The mixture A₄B₃ in a two-dimensional trap, with Coulomb forces

Four bosons A of mass 1 and three bosons B of mass 3 move in ℝ², each with p²/2m + ½mx² (ħ = ω = 1). A pair at distance r has V = 1/r for AA, V = 1/r for AB and V = 1/r for BB. E is the ground-state energy.

Bounds, including those on the pairs' levels, are rounded outwards (lower ones down, upper ones up). The gap and its percentage come from the printed numbers.

The total mass is 4 + 9 = 13. Post's identity makes H − 1 a sum of pair terms ½wp² + ½kr² + V, with k = mm′/13 and w = (m + m′)²/(13mm′). Bazley's projection certifies their levels.
pair | number | k | w | √(wk) | first order | level ≥
AA | 6 | 1/13 | 4/13 | 0.1538 | 0.1538 + 1.2533 | 0.7693
AB | 12 | 3/13 | 16/39 | 0.3077 | 0.3077 + 1.5350 | 1.1807
BB | 3 | 9/13 | 4/13 | 0.4615 | 0.4615 + 2.1708 | 1.7175
So E ≥ 1 + 6 × 0.7693 + 12 × 1.1807 + 3 × 1.7175 = 24.9367.

The internal kinetic energy of A₄ and B₃ can be reshared, since any normalized mix of pᵢ − P/N, pⱼ − P′/N′ and two species' relative momentum is conjugate to r, with P and P′ their total momenta. A share s from N bosons of total mass M gives like pairs w = 4s/M, and n unlike pairs √w = Σ√(s(N − 1)²/Mn) + √((M + M′)²/13MM′n). A gives 0.32 (was 4/13) to AA and 0.68 (was 9/13) to AB; B gives 0.31 (was 4/13) to AB and 0.69 (was 9/13) to BB (0.47 s to optimize).
pair | w, rounded down | √(wk) | first order | level ≥
AA | 0.32 × 1 ≥ 0.32000 | 0.1569 | 0.1569 + 1.2411 | 0.7718
AB | [√(0.68 × 3/16) + √(0.31 × 1/27) + √(13/432)]² ≥ 0.40665 | 0.3063 | 0.3063 + 1.5384 | 1.1796
BB | 0.69 × 4/9 ≥ 0.30666 | 0.4608 | 0.4608 + 2.1726 | 1.7168
Now E ≥ 1 + 6 × 0.7718 + 12 × 1.1796 + 3 × 1.7168 = 24.9364.

From above take exp(−½Σar²), with a = −0.0023 for AA, 0.092 for AB and 0.21 for BB. A pair has ⟨r²⟩ = R and ⟨1/r⟩ = √(π/R), where R is its resistance in a network of conductances a. Modes within A have stiffness −4 × 0.0023 + 3 × 0.092 = 0.2668 and within B have stiffness 4 × 0.092 + 3 × 0.21 = 0.998. Energies are rounded up.
pair | R | (1/2)a(1/m + 1/m′) | (1/2)kR | ⟨V⟩ | all such pairs
AA | 2/0.2668 ≈ 7.496 | −0.0023 | 0.2884 | 0.6474 | 5.6010
AB | (3/4)/0.2668 + (2/3)/0.998 + 1/1.104 ≈ 4.385 | 0.0614 | 0.5060 | 0.8465 | 16.9668
BB | 2/0.998 ≈ 2.004 | 0.0700 | 0.6937 | 1.2521 | 6.0474
With the centre of mass, E ≤ 29.6152.

So 24.9367 ≤ E ≤ 29.6152. The gap 4.6785 is 26% of the trial state's Σ|⟨V⟩| = 17.8, and resharing left a wider one, 4.6788, with its rounded shares and levels. Gaussians of the unrounded widths overshoot the reshared levels by totals of 1.1121 for AA, 2.6312 for AB and 0.9165 for BB, leaving 0.0190 for the trial state's extra kinetic energy and rounding.

Scaling every V gives:
V for AB | A's share to AB | Post | reshared | upper
0.2/r | 0.7 | 12.275 | 12.275 | 12.792
4/r | 0.69 | 53.657 | 53.657 | 71.023